Raising a lower bound a few operators at a time: 10 electrons in 8 orbitals of dioxirane with its O2–O3 bond stretched to 1.80 Å

Dioxirane (CH₂O₂, SMILES C1OO1, with its heavy atoms numbered from the left), with its O2–O3 bond stretched from 1.40 to 1.80 Å. Bond lengths in Å: C–O2 1.38; C–H4, C–H5 1.10. We keep 10 electrons in 8 localized RHF/cc-pVDZ orbitals, and freeze the other 14. Filled in the mean field: 1 = σ(C–O2), 2 = σ(C–H4), 3 = σ(C–H5), 4 = p(O2), 5 = p(O3). Empty: 6 = σ*(C–O2), 7 = σ*(C–H4), 8 = σ*(C–H5).

Let a_p and b_p remove an up and a down electron from orbital p, and E_pq = a_p†a_q + b_p†b_q. Then H = Σ h_pq E_pq + ½ Σ (pq|rs) (E_pq E_rs − δ_qr E_ps) is defined by these rounded integrals, with h_pq = h_qp and (pq|rs) = (qp|rs) = (rs|pq). Any others are set to zero. That can drop small repulsion integrals, apart from their mean field, which we add to h. With that and the rounding, this H is only a model of the active space. Energies are in millihartree.
h11 = −5054, h22 = −4150, h33 = −4150, h44 = −4326, h55 = −3665, h66 = −4085, h77 = −3274, h88 = −3274, h12 = −96, h13 = −96, h16 = 87, h17 = −15, h18 = −15, h23 = −145, h24 = 86, h25 = 57, h26 = −102, h27 = −526, h28 = 30, h34 = −86, h35 = −57, h36 = −102, h37 = 30, h38 = −526, h45 = −35, h47 = −36, h48 = 36, h57 = 10, h58 = −10, h67 = −15, h68 = −15, h78 = 115
(11|11) = 803, (11|22) = 372, (11|33) = 372, (11|44) = 660, (11|55) = 302, (11|66) = 655, (11|77) = 376, (11|88) = 376, (22|22) = 718, (22|33) = 409, (22|44) = 287, (22|55) = 287, (22|66) = 446, (22|77) = 640, (22|88) = 414, (33|33) = 718, (33|44) = 287, (33|55) = 287, (33|66) = 446, (33|77) = 414, (33|88) = 640, (44|44) = 790, (44|55) = 280, (44|66) = 542, (44|77) = 293, (44|88) = 293, (55|55) = 790, (55|66) = 328, (55|77) = 293, (55|88) = 293, (66|66) = 645, (66|77) = 448, (66|88) = 448, (77|77) = 626, (77|88) = 417, (88|88) = 626
(14|14) = 55, (16|16) = 152, (17|17) = 10, (18|18) = 10, (23|23) = 15, (26|26) = 28, (27|27) = 154, (28|28) = 20, (36|36) = 28, (37|37) = 20, (38|38) = 154, (46|46) = 24, (67|67) = 26, (68|68) = 26, (78|78) = 22
(11|12) = 14, (11|13) = 14, (11|16) = −120, (11|24) = −15, (11|26) = 40, (11|27) = 79, (11|28) = −14, (11|34) = 15, (11|36) = 40, (11|37) = −14, (11|38) = 79, (11|47) = 23, (11|48) = −23, (11|67) = 20, (11|68) = 20, (11|78) = −29, (22|14) = −16, (22|16) = 78, (22|17) = 22, (22|23) = 16, (22|24) = 11, (22|25) = 11, (22|27) = 13, (22|36) = −20, (22|37) = 32, (22|38) = 98, (22|47) = −23, (22|48) = 11, (22|57) = −23, (22|58) = 11, (22|67) = 12, (22|68) = −32, (33|14) = 16, (33|16) = 78, (33|18) = 22, (33|23) = 16, (33|26) = −20, (33|27) = 98, (33|28) = 32, (33|34) = −11, (33|35) = −11, (33|38) = 13, (33|47) = −11, (33|48) = 23, (33|57) = −11, (33|58) = 23, (33|67) = −32, (33|68) = 12, (44|16) = −165, (44|17) = −15, (44|18) = −15, (44|24) = −10, (44|26) = 30, (44|27) = 43, (44|28) = −13, (44|34) = 10, (44|36) = 30, (44|37) = −13, (44|38) = 43, (44|47) = 48, (44|48) = −48, (44|67) = 14, (44|68) = 14, (44|78) = −24, (55|16) = 25, (55|25) = −10, (55|27) = 43, (55|28) = −13, (55|35) = 10, (55|37) = −13, (55|38) = 43, (55|57) = 48, (55|58) = −48, (55|67) = −12, (55|68) = −12, (55|78) = −24, (66|12) = 10, (66|13) = 10, (66|16) = −19, (66|24) = −10, (66|26) = 24, (66|27) = 110, (66|34) = 10, (66|36) = 24, (66|38) = 110, (66|47) = 10, (66|48) = −10, (66|78) = −28, (77|14) = −10, (77|16) = 76, (77|17) = 17, (77|23) = 10, (77|36) = −11, (77|37) = 22, (77|38) = 102, (77|47) = −23, (77|48) = 10, (77|57) = −23, (77|58) = 10, (77|68) = −23, (88|14) = 10, (88|16) = 76, (88|18) = 17, (88|23) = 10, (88|26) = −11, (88|27) = 102, (88|28) = 22, (88|47) = −10, (88|48) = 23, (88|57) = −10, (88|58) = 23, (88|67) = −23
(12|26) = 14, (12|67) = 11, (13|36) = 14, (13|68) = 11, (14|46) = −28, (14|67) = −11, (14|68) = 11, (16|17) = 12, (16|18) = 12, (16|27) = 31, (16|38) = 31, (16|47) = −24, (16|48) = 24, (17|26) = 10, (17|67) = 13, (18|36) = 10, (18|68) = 13, (23|27) = 11, (23|28) = 14, (23|37) = 14, (23|38) = 11, (23|78) = 13, (24|27) = −10, (25|27) = −10, (26|28) = −11, (26|67) = 22, (27|38) = 43, (27|78) = −11, (28|37) = 12, (28|78) = 17, (34|38) = 10, (35|38) = 10, (36|37) = −11, (36|68) = 22, (37|78) = 17, (38|78) = −11

E₀ is the lowest energy of this finite-basis H for 10 electrons with total spin 0. ⟨H⟩ is linear in the moments γ_pq = ⟨E_pq⟩ and Γ(pq|rs) = ⟨E_pq E_rs⟩ − δ_qr γ_ps, the spin-free one- and two-electron reduced density matrices (RDMs). As H is real, we can take the state to be real, with γ_pq = γ_qp and Γ(pq|rs) = Γ(rs|pq) = Γ(qp|sr). Minimizing ⟨H⟩ over all values of the moments that meet a chosen set of necessary conditions is a semidefinite program, and gives a lower bound (the variational 2-RDM method, or bootstrap).

Our operators are the excitations E_pq, the triplet excitations M_pq = √6 b_p†a_q, the singlet pairs S_pq = b_q a_p + b_p a_q, the triplet pairs T_pq = √6 a_q a_p, the hole pairs S† and T†, and c_p = √2 a_p and c†. The square roots only clear fractions. Averaging a state over all directions of its spin leaves γ and Γ unchanged, so we always do so, for trial states too. Then γ and Γ determine the averages of our operators' products. Normal ordering gives
⟨E_pq†E_rs⟩ = δ_pr γ_qs + Γ(qp|rs)
⟨M_pq†M_rs⟩ = 3δ_pr γ_qs − Γ(qp|rs) − 2Γ(qs|rp)
⟨S_pq†S_rs⟩ = Γ(pr|qs) + Γ(ps|qr)
⟨T_pq†T_rs⟩ = Γ(pr|qs) − Γ(ps|qr)
For holes, add 2δ_pq w_rs + 2δ_rs w_pq − δ_ps w_rq − δ_rq w_ps to each Γ(pq|rs), where w = δ − γ.

The N-representability conditions that we impose are:
- Sum rules, two for the number of electrons and one for the total spin: Σ γ_pp = 10, Σ_r Γ(pq|rr) = 9γ_pq and Σ_r Γ(pr|rq) = −3γ_pq.
- Box bounds: 0 ≤ γ_pp ≤ 2, 0 ≤ Γ(pp|qq) ≤ 4, and any other γ is within ±1 and Γ within ±2.
- ⟨A†A⟩ ≥ 0 for each single operator A above.
- The square O†O has ⟨O†O⟩ ≥ 0 for every real combination O of the operators in a chosen basis, so that their moment matrix ⟨A†B⟩ is positive semidefinite. It has a block for each type of operator, and the constant 1 counts as type E. Complete blocks give the P (S, T), Q (S†, T†) and G (E, M) conditions.

This H is small enough to diagonalize, so we do that first. To make a trial state, we take the main kets of the exact lowest state, and optimize and round their amplitudes. This trial state, which we don't normalize, gives an upper bound. In its kets, pq creates the singlet pair a_p†b_q† + a_q†b_p†, and pp creates a_p†b_p†.
ψ = 200|11 22 33 44 55⟩ − 18|11 22 44 55 88⟩ − 18|11 33 44 55 77⟩ − 15|22 33 44 55 66⟩ − 4|11 27 38 44 55⟩ − 3|11 22 33 55 66⟩ − 3|16 22 38 44 55⟩ − 3|16 27 33 44 55⟩ − 2|11 22 44 55 66⟩ − 2|11 22 44 55 77⟩ − 2|11 28 37 44 55⟩ − 2|11 33 44 55 66⟩ − 2|11 33 44 55 88⟩ + 2|11 44 55 77 88⟩ + 2|16 22 33 44 55⟩ + 2|16 22 33 47 55⟩ − 2|16 22 33 48 55⟩ − 2|17 26 33 44 55⟩ − 2|18 22 36 44 55⟩ − |11 22 37 44 55⟩ + |11 22 44 55 67⟩ − |11 23 44 55 77⟩ − |11 23 44 55 88⟩ + |11 33 44 55 68⟩ − |22 33 44 55 67⟩ − |22 33 44 55 68⟩ + |22 44 55 66 88⟩ + |33 44 55 66 77⟩
Its energy is U ≈ −24886.390, and its correlation energy, counted from its first ket, is 47. The orbitals hold 1.99, 1.98, 1.98, 2.00, 2.00, 0.01, 0.02 and 0.02 electrons. By the gap we mean U minus the lower bound, and by a gain or loss a rise or fall of the lower bound. We also solve with complete blocks beforehand, and use that bound and E₀ to judge our progress and decide when to stop.

We start from 113 operators, and add 21 by a quick search that, after each solve, takes the candidate with the highest estimated gain per operator. That gives this basis:
Complete blocks: c, c†
Block E: all but E14, E15, E21, E25, E31, E35, E42, E43, E46, E51, E52, E53, E56, E57, E58, E62, E63, E64, E65, E71, E74, E75, E81, E84 and E85
Block M: M11, M16, M22, M23, M25, M27, M28, M32, M33, M37, M38, M43, M44, M45, M52, M53, M54, M55, M57, M58, M61, M66, M72, M73, M77, M78, M82, M83, M87, M88
Block S: S11, S16, S22, S23, S27, S28, S33, S37, S38, S44, S45, S55, S66, S77, S78, S88
Block S†: S11†, S16†, S22†, S23†, S27†, S28†, S33†, S37†, S38†, S44†, S45†, S55†, S66†, S77†, S78†, S88†
Block T: T16, T23, T27, T28, T37, T38, T45, T78
Block T†: T16†, T23†, T27†, T28†, T37†, T38†, T45†, T78†
The bound is then −24950.0.

At each step we look for single operators or small groups that would rule out the current minimizer, and shortlist them, mainly by cheap estimates that use ψ. We try each candidate by solving again, and keep the one that raises the bound most per operator. Those that we show or work through are picked afterwards: the winner, and a sample that favours large gains and violations. Choices are made before rounding, and ties or very near ties are broken arbitrarily. Gains, losses and computed bounds follow from the rounded gaps, so a very small gain or loss shows as zero. Moments, matrix entries, weights and other diagnostics are each rounded from unrounded values, so they can disagree in the last digits, or show as zero when small. Numbers are computed in floating point unless they are called proved. Proved bounds are rounded outwards, and the windows between them come from the printed numbers, as do percentages. By the minimizer we mean the optimal moments, taken near their analytic centre if they aren't unique.

The dual solution is a certificate: it writes ⟨H⟩ as the bound plus nonnegative terms, such as weighted squares. A term's slack is its value in ψ, so the slacks add up to the gap and show where the bound, or ψ, falls short. In a tight certificate, an operator's square can therefore have a large weight only if the operator nearly annihilates ψ. A certificate's split into squares isn't unique, so squares that we quote in different places can come from different splits. If a square averages to −v at the minimizer, forcing it up to zero should raise the bound by about kv²/2, where k is its stiffness. A new operator often gains more than that, since it allows other squares too. One extra solve gives the stiffness of every square: 1/k = gᵀ(∇²Φ)⁻¹g, where g is the gradient of that average with respect to the independent moments, and Φ = −μ Σ log det is the interior-point solver's barrier, summed over the blocks and scalar inequalities, at the central path's point with μ = gap/200.

Step 1. The gap is 63.6. We try 29 candidates, and show 7.
Slack in each block or other part of the certificate, leaving out any that rounds to zero: E 29, M 18, S 1, S† 3, T† 1, c† 12.
Terms with most slack, taking at most one from each block: the square of M53 − 0.13 M83 + 0.07 M73 + 0.07 M33 + … with weight 100 has 12; the square of E48 − E47 − 0.9 E44 + 1.16 + … with weight 58 has 12; the square of c5† + 0.19 c3† − 0.12 c2† + 0.12 c8† + … with weight 217 has 8.
(a) The minimizer has γ58 = 0.24 (0.00 in ψ; coefficient −20 in ⟨H⟩, counting every term with this moment), Γ(35|83) = 0.24 (0.00 in ψ; coefficient 20 in ⟨H⟩), γ55 = 1.96, γ88 = 0.05, Γ(35|53) = −1.93 and Γ(38|83) = −0.02. For O = E35 − E38,
⟨O†O⟩ = [γ55 + Γ(35|53)] + [γ88 + Γ(38|83)] − 2[γ58 + Γ(35|83)] = 0.03 + 0.03 − 0.96 = −0.90, against 0.037 in ψ.
Adding E35 would give the enlarged matrix the lowest eigenvalue −0.53, whose eigenvector's square has stiffness 150, which suggests a gain of 21. It gains 24.7.
(b) The minimizer has Γ(33|58) = −0.47 (0.00 in ψ; coefficient 46 in ⟨H⟩) and γ58 = 0.24 (0.00 in ψ; coefficient −20 in ⟨H⟩). For A = S35† and B = S38†,
⟨A†A⟩ = 2 − γ33 − γ55 + Γ(33|55) + Γ(35|53) = 0
⟨A†B⟩ = −γ58 + Γ(33|58) + Γ(35|83) = −0.48, ⟨B†B⟩ = 2 − γ33 − γ88 + Γ(33|88) + Γ(38|83) = 0.00
So O = A + B has ⟨O†O⟩ = −1.0, against less than 0.01 in ψ.
Adding S35† would give eigenvalue −0.54 and stiffness 200, so we expect 29. It gains 25.2.
Gains from other candidates: M35 → 24.6; S67 → 1.7; S68 → 1.7; S47† → 3.9; T35† → 25.1.
We keep S35†, which puts a singlet pair into σ(C–H5) and p(O3). Since S35† puts an electron into the nearly full p(O3), it nearly annihilates ψ, and its square averages to about 0 there. The new certificate has S35† in the square of S35† + 0.24 S38† − 0.14 S37† + 0.1 S33† + 0.09 S55† + …, with weight 155, and its cross terms with S35† supply all of the coefficient −114 of γ35 in ⟨H⟩.

Step 2. The gap is 38.4. We try 29 candidates, and show 11.
Terms with most slack: the square of E47 − E48 − 0.92 E16 − 1.38 + … with weight 60 has 11; the square of c1† + 0.69 c2† + 0.63 c3† − 0.06 c4† + … with weight 122 has 3.5.
(a) The minimizer has Γ(36|37) = 0.21 (0.01 in ψ; coefficient −22 in ⟨H⟩), Γ(33|33) = 1.97, Γ(38|38) = −0.23, Γ(66|77) = 0.04, Γ(67|76) = −0.02, Γ(68|78) = 0.007 and Γ(88|88) = 0.03. For O = S67 − 0.8 S88 − 0.2 S33,
⟨O†O⟩ = [Γ(66|77) + Γ(67|76)] + 1.28Γ(88|88) + 0.08Γ(33|33) − 3.2Γ(68|78) − 0.8Γ(36|37) + 0.64Γ(38|38) = 0.020 + 0.038 + 0.158 − 0.022 − 0.168 − 0.147 = −0.121, against 0.062 in ψ.
Adding S67 would give eigenvalue −0.11 and stiffness 130, so we expect 0.8. It gains 2.0.
(b) The minimizer has Γ(24|27) = 0.25 (0.00 in ψ; coefficient −20 in ⟨H⟩), γ22 = 1.96, γ77 = 0.04, Γ(22|44) = 3.90, Γ(22|77) = 0.01, Γ(24|42) = −1.94 and Γ(27|72) = −0.01. For O = M42 + 0.9 M27,
⟨O†O⟩ = [3γ22 − 2Γ(22|44) − Γ(24|42)] + 0.81[3γ77 − 2Γ(22|77) − Γ(27|72)] − 5.4Γ(24|27) = 0.02 + 0.09 − 1.35 = −1.24, against 0.04 in ψ.
Adding M42 would give eigenvalue −0.75 and stiffness 8.8, so we expect 2.5. It gains 5.4.
(c) The minimizer has Γ(13|33) = 0.05 (0.00 in ψ; coefficient 0 in ⟨H⟩). For A = S33†, B = S13† and C = S88†,
⟨A†A⟩ = 4 − 4γ33 + 2Γ(33|33) = 0.06
⟨A†B⟩ = −2γ13 + 2Γ(13|33) = 0.058, ⟨B†B⟩ = 2 − γ11 − γ33 + Γ(11|33) + Γ(13|31) = 0.01
⟨A†C⟩ = 2Γ(38|38) = −0.46, ⟨B†C⟩ = 2Γ(18|38) = 0.00, ⟨C†C⟩ = 4 − 4γ88 + 2Γ(88|88) = 3.90
So O = A − 0.9B + 0.1C has ⟨O†O⟩ = −0.089, against 0.0025 in ψ.
Adding S13† would give eigenvalue −0.056 and stiffness 150, so we expect 0.2. It gains 0.8.
Gains from other candidates: E42 → 5.1; E62 → 1.3; M21 → 1.1; M24 → 4.3; S47† → 4.0; S67† → 4.5; S68† → 4.2; T18† → 2.5.
We keep M42, which moves an electron from σ(C–H4) to p(O2) and flips its spin. Since M42 puts an electron into the nearly full p(O2), it nearly annihilates ψ, and its square averages to only 0.0037 there. The new certificate has M42 in the square of M44 + 0.83 M77 + 0.69 M88 − 0.55 M42 − 0.28 M27 + …, with weight 19, and its cross terms with M42 supply −17 of the coefficient −20 of Γ(24|27) in ⟨H⟩.

Step 3. The gap is 33.0. We try 30 candidates, and show 9.
The off-diagonal moments that lower the minimizer's energy most, relative to ψ, are Γ(27|27) = −0.23 (−0.18 in ψ; coefficient 154 in ⟨H⟩), Γ(38|38) = −0.23 (−0.18 in ψ; coefficient 154 in ⟨H⟩), Γ(16|16) = −0.20 (−0.15 in ψ; coefficient 152 in ⟨H⟩) and Γ(16|47) = 0.20 (0.04 in ψ; coefficient −48 in ⟨H⟩).
The minimizer has γ13 = 0.018 (0.000 in ψ; coefficient −192 in ⟨H⟩) and γ88 = 0.037 (0.019 in ψ). For A = T38† and B = T18†,
⟨A†A⟩ = 6 − 3γ33 − 3γ88 + Γ(33|88) − Γ(38|83) = 0.00
⟨A†B⟩ = −3γ13 + Γ(13|88) − Γ(18|83) = −0.066, ⟨B†B⟩ = 6 − 3γ11 − 3γ88 + Γ(11|88) − Γ(18|81) = 0.04
So O = A + 0.8B has ⟨O†O⟩ = −0.080, against 0.028 in ψ.
Adding T18† would give eigenvalue −0.070 and stiffness 500, so we expect 1.2. It gains 2.6.
Other candidates:
add | lowest eigenvector of the enlarged matrix | eigenvalue −v | eigenvector's square in ψ | k | kv²/2 | gain
E42 | 0.7 E42 + 0.5 E41 − 0.3 E16 − 0.2 E78 + … | −0.045 | 0.0028 | 0.29 | <0.1 | 0.4
E46 | 0.7 E46 − 0.4 E77 − 0.4 E88 + 0.2 E47 + … | −0.082 | 0.0072 | 0.13 | <0.1 | 0.1
E63 | 0.9 E37 − 0.3 E36 + 0.2 E17 − 0.1 E63 + … | −0.023 | 0.023 | 440 | 0.1 | 1.1
M12 | 0.7 M12 + 0.5 M22 − 0.3 M55 − 0.3 M44 + … | −0.18 | 0.022 | 3.5 | 0.1 | 2.1
M12, M13, M21 | 0.5 M12 + 0.4 M22 + 0.4 M21 − 0.4 M55 + … | −0.28 | 0.022 | 3.6 | 0.1 | 4.8
M13 | 0.7 M13 + 0.5 M33 − 0.3 M55 − 0.3 M44 + … | −0.18 | 0.022 | 5.3 | 0.1 | 2.1
S67 | 0.8 S67 − 0.4 S88 − 0.4 S77 − 0.1 S33 + … | −0.094 | 0.044 | 160 | 0.7 | 2.0
S67† | 0.7 S33† − 0.6 S11† − 0.2 S67† + 0.08 S88† + … | −0.13 | 0.11 | 180 | 1.5 | 4.3
We keep S67†, which puts a singlet pair into σ*(C–O2) and σ*(C–H4).

Step 4. The gap is 28.65. We try 30 candidates, and show 11.
Slack by part: single operators 0.1, E 18.5, M 2.9, S 0.7, S† 2.8, T† 0.2, c† 3.5.
(a) The minimizer has Γ(12|16) = 0.023 (0.000 in ψ; coefficient 0 in ⟨H⟩) and γ12 = 0.019 (0.000 in ψ; coefficient −192 in ⟨H⟩). For A = S26†, B = S16† and C = S11†,
⟨A†A⟩ = 2 − γ22 − γ66 + Γ(22|66) + Γ(26|62) = 0.02
⟨A†B⟩ = −γ12 + Γ(12|66) + Γ(16|62) = −0.034, ⟨B†B⟩ = 2 − γ11 − γ66 + Γ(11|66) + Γ(16|61) = 0.00
⟨A†C⟩ = 2Γ(12|16) = 0.047, ⟨B†C⟩ = −2γ16 + 2Γ(11|16) = 0.01, ⟨C†C⟩ = 4 − 4γ11 + 2Γ(11|11) = 0.04
So O = A + 0.9B − 0.6C has ⟨O†O⟩ = −0.094, against 0.025 in ψ.
Adding S26† would give eigenvalue −0.055 and stiffness 29, so we expect 0.04. It gains 0.93.
(b) The minimizer has Γ(16|18) = −0.17 (−0.01 in ψ; coefficient 24 in ⟨H⟩) and Γ(26|28) = 0.18 (0.01 in ψ; coefficient −22 in ⟨H⟩). For A = S11†, B = S22† and C = S68†,
⟨A†A⟩ = 4 − 4γ11 + 2Γ(11|11) = 0.04
⟨A†B⟩ = 2Γ(12|12) = 0.02, ⟨B†B⟩ = 4 − 4γ22 + 2Γ(22|22) = 0.06
⟨A†C⟩ = 2Γ(16|18) = −0.33, ⟨B†C⟩ = 2Γ(26|28) = 0.35, ⟨C†C⟩ = 2 − γ66 − γ88 + Γ(66|88) + Γ(68|86) = 1.95
So O = A − 0.9B + 0.3C has ⟨O†O⟩ = −0.16, against 0.20 in ψ.
Adding S68† would give eigenvalue −0.11 and stiffness 230, so we expect 1.4. It gains 3.67.
(c) The minimizer has γ88 = 0.036 (0.019 in ψ) and γ13 = 0.017 (0.000 in ψ; coefficient −192 in ⟨H⟩). For A = T38† and B = T18†,
⟨A†A⟩ = 6 − 3γ33 − 3γ88 + Γ(33|88) − Γ(38|83) = 0.002
⟨A†B⟩ = −3γ13 + Γ(13|88) − Γ(18|83) = −0.064, ⟨B†B⟩ = 6 − 3γ11 − 3γ88 + Γ(11|88) − Γ(18|81) = 0.04
So O = A + 0.7B has ⟨O†O⟩ = −0.068, against 0.023 in ψ.
Adding T18† would give eigenvalue −0.066 and stiffness 510, so we expect 1.1. It gains 2.07.
Gains from other candidates: E14 → 0.21; E62 → 1.15; E74 → 3.37; E84 → 2.95; M12 → 1.85; M13 → 1.55; S68 → 1.71; S14†, S26† and S68† → 4.57.
We keep S68†, which puts a singlet pair into σ*(C–O2) and σ*(C–H5).

Step 5. The gap is 24.98. We try 30 candidates, and show 14.
Terms with most slack: the square of E48 − E47 + 0.76 E16 + 1.27 + … with weight 96 has 7; the square of c1† + 0.67 c2† + 0.67 c3† + … with weight 120 has 3.5.
(a) The minimizer has Γ(12|22) = 0.049 (0.00 in ψ; coefficient 0 in ⟨H⟩), γ22 = 1.969, Γ(11|22) = 3.89, Γ(12|21) = −1.95 and Γ(22|22) = 1.968. For O = M22 + 0.8 M12,
⟨O†O⟩ = [3γ22 − 3Γ(22|22)] + 0.64[3γ22 − 2Γ(11|22) − Γ(12|21)] − 4.8Γ(12|22) = 0.003 + 0.049 − 0.235 = −0.183, against 0.032 in ψ.
Adding M12 would give eigenvalue −0.17 and stiffness 3.9, so we expect 0.06. It gains 1.56.
(b) The minimizer has Γ(13|33) = 0.05 (0.00 in ψ; coefficient 0 in ⟨H⟩). For A = S13†, B = S33† and C = S88†,
⟨A†A⟩ = 2 − γ11 − γ33 + Γ(11|33) + Γ(13|31) = 0.00
⟨A†B⟩ = −2γ13 + 2Γ(13|33) = 0.059, ⟨B†B⟩ = 4 − 4γ33 + 2Γ(33|33) = 0.06
⟨A†C⟩ = 2Γ(18|38) = 0.01, ⟨B†C⟩ = 2Γ(38|38) = −0.44, ⟨C†C⟩ = 4 − 4γ88 + 2Γ(88|88) = 3.91
So O = A − 0.9B − 0.1C has ⟨O†O⟩ = −0.10, against 0.004 in ψ.
Adding S13† would give eigenvalue −0.066 and stiffness 110, so we expect 0.24. It gains 0.74.
(c) The minimizer has Γ(16|47) = 0.198 (0.04 in ψ; coefficient −48 in ⟨H⟩), γ11 = 1.98, γ44 = 1.98, γ66 = 0.030, Γ(16|16) = −0.188, Γ(16|61) = −0.005, Γ(16|74) = −0.02 and Γ(47|74) = −0.02. For O = E16 + 0.1 E61 − 0.1 E74,
⟨O†O⟩ = [γ66 + Γ(16|61)] + 0.01[γ11 + Γ(16|61)] + 0.01[γ44 + Γ(47|74)] + 0.2Γ(16|16) − 0.2Γ(16|47) − 0.02Γ(16|74) = 0.0250 + 0.0198 + 0.0196 − 0.0376 − 0.0396 + 0.0004 = −0.0124, against 0.017 in ψ.
Adding E74 would give eigenvalue −0.020 and stiffness 360, so we expect 0.07. It gains 3.22.
Gains from other candidates: E62 → 0.35; E84 → 3.14; M13 → 1.53; M31 → 0.93; M46 → 0.00; S68 → 0.32; S14† and S26† → 0.90; S26† → 0.77; T17† → 1.62; T18† → 1.60; T26† → 1.24.
We keep E74, which moves an electron from p(O2) to σ*(C–H4).

Step 6. The gap is 21.76. We try 30 candidates, and show 9.
(a) The minimizer has Γ(16|48) = −0.20 (−0.04 in ψ; coefficient 48 in ⟨H⟩). For A = E16, B = E61, C = E84 and D = E74,
⟨A†A⟩ = γ66 + Γ(16|61) = 0.028
⟨A†B⟩ = Γ(16|16) = −0.189, ⟨B†B⟩ = γ11 + Γ(16|61) = 1.97
⟨A†C⟩ = Γ(16|48) = −0.199, ⟨B†C⟩ = Γ(16|84) = 0.02, ⟨C†C⟩ = γ44 + Γ(48|84) = 1.97
⟨A†D⟩ = Γ(16|47) = 0.10, ⟨B†D⟩ = Γ(16|74) = −0.01, ⟨C†D⟩ = Γ(47|84) = −0.01, ⟨D†D⟩ = γ44 + Γ(47|74) = 1.97
So O = A + 0.1B + 0.1C − 0.05D has ⟨O†O⟩ = −0.015, against 0.018 in ψ.
Adding E84 would give eigenvalue −0.023 and stiffness 350, so we expect 0.09. It gains 3.40.
(b) The minimizer has γ13 = 0.018 (0.000 in ψ; coefficient −192 in ⟨H⟩) and γ88 = 0.035 (0.019 in ψ). For A = T38† and B = T18†,
⟨A†A⟩ = 6 − 3γ33 − 3γ88 + Γ(33|88) − Γ(38|83) = 0.002
⟨A†B⟩ = −3γ13 + Γ(13|88) − Γ(18|83) = −0.064, ⟨B†B⟩ = 6 − 3γ11 − 3γ88 + Γ(11|88) − Γ(18|81) = 0.07
So O = A + 0.6B has ⟨O†O⟩ = −0.050, against 0.017 in ψ.
Adding T18† would give eigenvalue −0.053 and stiffness 590, so we expect 0.83. It gains 1.64.
(c) The minimizer has γ46 = −0.082 (0.00 in ψ; coefficient 0 in ⟨H⟩), γ44 = 1.99, γ66 = 0.03, Γ(44|44) = 1.98, Γ(44|46) = −0.011, Γ(44|66) = 0.06 and Γ(46|64) = −0.03. For O = M44 + M46,
⟨O†O⟩ = [3γ44 − 3Γ(44|44)] + [3γ66 − 2Γ(44|66) − Γ(46|64)] + 2[3γ46 − 3Γ(44|46)] = 0.03 + 0.00 − 0.43 = −0.40, against 0.005 in ψ.
Adding M46 would give eigenvalue −0.30 and stiffness 0.016, so we expect less than 0.01. It gains 0.00. The new minimizer satisfies this square mainly by moving Γ(44|46) from −0.011 to −0.082.
Gains from other candidates: M13 → 1.49; S17 → 0.05; S68 → 0.47; S13† → 0.79; T17† → 1.42; T26† → 1.24.
We keep E84, which moves an electron from p(O2) to σ*(C–H5).

Step 7. The gap is 18.36. We try 30 candidates, and show 8.
Slack by part: single operators 0.1, E 8.4, M 2.7, S 0.5, S† 2.9, T† 0.2, c† 3.6.
Off the diagonal, the energy is lowered most by Γ(16|16) = −0.19 (−0.15 in ψ; coefficient 152 in ⟨H⟩), Γ(27|27) = −0.21 (−0.18 in ψ; coefficient 154 in ⟨H⟩), Γ(38|38) = −0.212 (−0.178 in ψ; coefficient 154 in ⟨H⟩) and γ12 = 0.020 (0.000 in ψ; coefficient −192 in ⟨H⟩).
add | eigenvector | −v | in ψ | k | kv²/2 | gain
E42 | 0.7 E42 + 0.6 E41 + 0.1 E68 + 0.1 E66 + … | −0.054 | 0.0026 | 0.11 | <0.01 | 0.27
M12 | 0.7 M12 + 0.5 M22 − 0.3 M55 − 0.3 M44 + … | −0.20 | 0.020 | 10 | 0.20 | 1.49
M13 | 0.7 M13 + 0.5 M33 − 0.3 M55 − 0.3 M44 + … | −0.19 | 0.020 | 16 | 0.29 | 1.52
M26 | 0.7 M26 − 0.5 M27 − 0.4 M16 + 0.2 M66 + … | −0.057 | 0.0063 | 1.0 | <0.01 | 0.41
S13† | 0.7 S13† − 0.6 S33† − 0.2 S23† − 0.1 S11† + … | −0.077 | 0.0033 | 170 | 0.50 | 0.74
T17† | 0.7 T27† + 0.6 T17† + 0.3 T37† + 0.2 T16† + … | −0.053 | 0.016 | 550 | 0.77 | 1.50
T17†, T26†, T36† | 0.7 T16† + 0.4 T26† + 0.4 T27† + 0.4 T17† + … | −0.089 | 0.013 | 500 | 2.0 | 4.80
T26†, T36† | 0.8 T16† + 0.4 T36† + 0.4 T26† + 0.09 T27† + … | −0.073 | 0.017 | 720 | 1.9 | 4.27
We keep T26† and T36†.

Step 8. The gap is 14.09. We try 32 candidates, and show 14.
(a) The minimizer has Γ(12|22) = 0.030 (0.000 in ψ; coefficient 0 in ⟨H⟩), γ22 = 1.975, Γ(11|22) = 3.90, Γ(12|21) = −1.95 and Γ(22|22) = 1.975. For O = M22 + 0.7 M12,
⟨O†O⟩ = [3γ22 − 3Γ(22|22)] + 0.49[3γ22 − 2Γ(11|22) − Γ(12|21)] − 4.2Γ(12|22) = 0.000 + 0.037 − 0.126 = −0.089, against 0.026 in ψ.
Adding M12 would give eigenvalue −0.094 and stiffness 2.9, so we expect 0.01. It gains 0.64.
(b) The minimizer has Γ(12|22) = 0.030 (0.000 in ψ; coefficient 0 in ⟨H⟩) and Γ(12|37) = 0.011 (0.000 in ψ; coefficient 0 in ⟨H⟩). For A = E21, B = E37, C = E11 and D = E22,
⟨A†A⟩ = γ11 + Γ(12|21) = 0.023
⟨A†B⟩ = Γ(12|37) = 0.011, ⟨B†B⟩ = γ77 + Γ(37|73) = 0.004
⟨A†C⟩ = Γ(11|12) = −0.005, ⟨B†C⟩ = Γ(11|37) = −0.014, ⟨C†C⟩ = γ11 + Γ(11|11) = 3.945
⟨A†D⟩ = γ12 + Γ(12|22) = 0.043, ⟨B†D⟩ = Γ(22|37) = −0.023, ⟨C†D⟩ = Γ(11|22) = 3.901, ⟨D†D⟩ = γ22 + Γ(22|22) = 3.950
So O = A − B + 0.5C − 0.5D has ⟨O†O⟩ = −0.029, against 0.035 in ψ.
Adding E21 would give eigenvalue −0.029 and stiffness 6.9, so we expect less than 0.01. It gains 1.09.
Gains from other candidates: E21, E31 and E46 → 1.87; E31 and E46 → 1.33; E46 → 0.18; M13 → 0.66; S13 → 0.06; S67 → 0.13; S13† → 0.54; T26, T36 and T67 → 0.16; T36 → 0.01; T36 and T67 → 0.02; T17† → 0.53; T18† → 0.50.
We keep E21, which moves an electron from σ(C–O2) to σ(C–H4). The new certificate has E21 in the square of E22 − 0.95 E21 + 0.86 E77 − 2.14 + …, with weight 38.

Step 9. The gap is 13.00. We try 30 candidates, and show 8.
(a) The minimizer has Γ(67|77) = 0.016 (0.000 in ψ; coefficient 0 in ⟨H⟩) and Γ(56|75) = −0.016 (−0.001 in ψ; coefficient 0 in ⟨H⟩). For A = M55, B = M77 and C = M67,
⟨A†A⟩ = 3γ55 − 3Γ(55|55) = 0.00
⟨A†B⟩ = −Γ(55|77) − 2Γ(57|75) = 0.000, ⟨B†B⟩ = 3γ77 − 3Γ(77|77) = 0.01
⟨A†C⟩ = −Γ(55|67) − 2Γ(56|75) = 0.040, ⟨B†C⟩ = −3Γ(67|77) = −0.047, ⟨C†C⟩ = 3γ77 − 2Γ(66|77) − Γ(67|76) = 0.06
So O = A − B − 0.9C has ⟨O†O⟩ = −0.10, against 0.051 in ψ.
Adding M67 would give eigenvalue −0.068 and stiffness 0.091, so we expect less than 0.01. It gains 0.27.
(b) The minimizer has γ18 = 0.010 (0.000 in ψ; coefficient −30 in ⟨H⟩) and Γ(13|48) = −0.011 (0.000 in ψ; coefficient 0 in ⟨H⟩). For A = E38, B = E31, C = E48 and D = E83,
⟨A†A⟩ = γ88 + Γ(38|83) = 0.024
⟨A†B⟩ = γ18 + Γ(13|38) = 0.0143, ⟨B†B⟩ = γ11 + Γ(13|31) = 0.022
⟨A†C⟩ = Γ(38|84) = −0.0007, ⟨B†C⟩ = Γ(13|48) = −0.011, ⟨C†C⟩ = γ88 + Γ(48|84) = 0.006
⟨A†D⟩ = Γ(38|38) = −0.197, ⟨B†D⟩ = Γ(13|83) = −0.002, ⟨C†D⟩ = Γ(38|48) = 0.020, ⟨D†D⟩ = γ33 + Γ(38|83) = 1.98
So O = A − 0.8B − 0.8C + 0.1D has ⟨O†O⟩ = −0.016, against 0.014 in ψ.
Adding E31 would give eigenvalue −0.022 and stiffness 4.5, so we expect less than 0.01. It gains 0.46.
Gains from other candidates: M13 → 0.40; M76 → 0.29; S13† → 0.35; T12†, T14† and T18† → 0.62; T17† → 0.26; T18† → 0.36.
We keep E31, which moves an electron from σ(C–O2) to σ(C–H5). The new certificate has E31 in the square of E31 + 0.89 E86 − 0.79 E33 + 0.93 + …, with weight 37.

Step 10. The gap is 12.54. We try 47 candidates, and show 6.
Slack by part: single operators 0.1, E 7.0, M 2.1, S 0.3, S† 2.2, T† 0.7, c† 0.1.
Off the diagonal, the energy is lowered most by Γ(27|27) = −0.200 (−0.178 in ψ; coefficient 154 in ⟨H⟩), Γ(38|38) = −0.198 (−0.178 in ψ; coefficient 154 in ⟨H⟩) and Γ(16|16) = −0.165 (−0.148 in ψ; coefficient 152 in ⟨H⟩).
Gains from some candidates: E62 → 0.31; E63 → 0.32; M67 → 0.31; M67, M68 and M76 → 0.97; T36 and T46 → 0.06; T18† → 0.21.
A larger group can help where its members can't. So when progress is slow, we may also add many of a block's operators at once, and repeatedly drop those that the certificate needs least. Of the groups along the way that are small enough for one step (never over 14) and keep over 15% of the gain that the pruning starts with, we take the one that gains most per operator. Blocks that are hardly violated or lack fewer than four operators are left out. A dash means that the operators added gain too little to be worth pruning, or that pruning left no such group.
block | lowest eigenvalue if complete | missing operators | gain from all | group left by pruning | its gain | per operator
E | −0.045 | 21 | 3.18 | E43, E71, E81 | 0.98 | 0.33
M | −0.14 | 33 | 3.81 | M12, M13, M17, M18, M47, M48, M76, M86 | 1.61 | 0.20
S | −0.052 | 20 | 1.19 | S67, S68 | 0.63 | 0.32
S† | −0.045 | 17 | 2.69 | S12†, S13†, S14†, S25†, S46† | 1.21 | 0.24
T | −0.024 | 20 | 0.32 | – | – | –
T† | −0.051 | 18 | 2.35 | T12†, T13†, T14†, T17†, T18†, T25†, T47†, T48† | 1.92 | 0.24
We keep E43, E71 and E81.

Step 11. The gap is 11.56. We try 37 candidates, and show 5.
Terms with most slack: the square of E44 − 0.96 E16 + 0.8 E11 − 2.28 + … with weight 118 has 1.6; the square of S22† + 0.9 S33† + 0.47 S44† + 0.16 S11† + … with weight 67 has 0.9.
Gains from some candidates: E42 → 0.27; E63 → 0.29; M68 → 0.25; S67 → 0.23; T17 and T26 → 0.04.
We again try pruning whole blocks.
block | lowest eigenvalue if complete | missing operators | gain from all | group left by pruning | its gain | per operator
E | −0.060 | 18 | 2.20 | E57, E58, E62, E63 | 1.23 | 0.31
M | −0.13 | 33 | 3.38 | M12, M13, M17, M18 | 0.86 | 0.22
S | −0.049 | 20 | 1.13 | S67, S68 | 0.65 | 0.33
S† | −0.072 | 17 | 2.35 | S12†, S13†, S14†, S25†, S46† | 1.09 | 0.22
T | −0.019 | 20 | 0.26 | – | – | –
T† | −0.064 | 18 | 2.10 | T17†, T18†, T25†, T47†, T48† | 1.08 | 0.22
We keep S67 and S68.

Step 12. The gap is 10.91. We try 39 candidates, and show 4.
Gains from some candidates: E42 → 0.25; E62 → 0.20; S12 → 0.08; T13† → 0.14.
We again try pruning whole blocks.
block | lowest eigenvalue if complete | missing operators | gain from all | group left by pruning | its gain | per operator
E | −0.059 | 18 | 1.98 | E57, E58 | 0.63 | 0.32
M | −0.11 | 33 | 2.75 | M12, M13, M17, M18, M35, M48 | 0.87 | 0.15
S | −0.030 | 18 | 0.48 | – | – | –
S† | −0.064 | 17 | 1.96 | S12†, S13†, S14†, S25†, S46† | 1.04 | 0.21
T | −0.012 | 20 | 0.09 | – | – | –
T† | −0.060 | 18 | 1.65 | T12†, T13†, T14†, T25†, T47†, T48† | 1.11 | 0.19
We keep E57 and E58.

With 17 operators added, the bound is −24896.67 and the gap is 10.28. We stop here to keep the program small.

To judge what completing one block would gain, we can add up kv²/2 over the negative eigenvectors that it would have at the last minimizer:
block | lowest eigenvalue | Σ kv²/2 | gain
E | −0.067 | <0.01 | 1.35
M | −0.13 | <0.01 | 2.48
S | −0.029 | <0.01 | 0.47
S† | −0.072 | <0.01 | 1.65
T | −0.010 | <0.01 | 0.08
T† | −0.066 | <0.01 | 1.30
Completing every block, which gives all of P, Q and G, would leave a gap of 5.81. Adding the T1 and T2 conditions as well, ⟨O†O + OO†⟩ ≥ 0 for every cubic O, would leave 1.093.

To see which of the first 11 choices still matter, we take each out of the final basis in turn:
operators | gain when added | loss if removed now
S35† | 25.2 | 0.09
M42 | 5.4 | 3.89
S67† | 4.3 | 1.32
S68† | 3.67 | 1.38
E74 | 3.22 | 3.34
E84 | 3.40 | 3.32
T26†, T36† | 4.27 | 0.24
E21 | 1.09 | 0.70
E31 | 0.46 | 0.68
E43, E71, E81 | 0.98 | 0.97
S67, S68 | 0.65 | 0.66

The sum-of-squares certificate for the conditions that we chose, rounded to rational numbers and verified in exact arithmetic, proves E₀ ≥ −24896.68. These are some of its main squares:
weight | operator | slack
455 | E16 − 0.35 E44 − 0.2 E11 + 0.66 + … | 1.0
332 | E38 + 0.19 E66 + 0.17 E27 − 0.5 + … | 0.3
303 | E27 + 0.18 E88 + 0.18 E66 − 0.51 + … | 0.3
221 | E22 + 0.93 E77 + 0.42 E66 − 3.99 + … | 0.4
174 | E33 + 0.92 E88 + 0.29 E44 − 3.07 + … | 0.7
135 | S22† + 0.12 S27† + 0.11 S33† + 0.1 S77† + … | 0.4
The sum E22 + E77 counts the electrons in σ(C–H4) and σ*(C–H4) together, and that number fluctuates much less than its parts: its variance is 0.0020 in ψ, against 0.035 for E22 alone.
The sum E33 + E88 counts the electrons in σ(C–H5) and σ*(C–H5) together, and that number fluctuates much less than its parts: its variance is 0.0020 in ψ, against 0.035 for E33 alone.
To see why S22† and S77† go together, note that S22†|11 33 44 55 77⟩ = S77†|11 22 33 44 55⟩. These kets have amplitudes −18 and 200 in ψ, so they cancel in S22† + 0.09 S77†. Its square averages to 0.0011 in ψ, against 0.033 for S22† alone.

With the trial state, we have proved −24896.68 ≤ E₀ ≤ −24886.39, a window of 10.29, or 22% of ψ's correlation energy. Our earlier diagonalization gave E₀ ≈ −24887.44, so the lower bound is off by 9.24 and the upper by 1.05.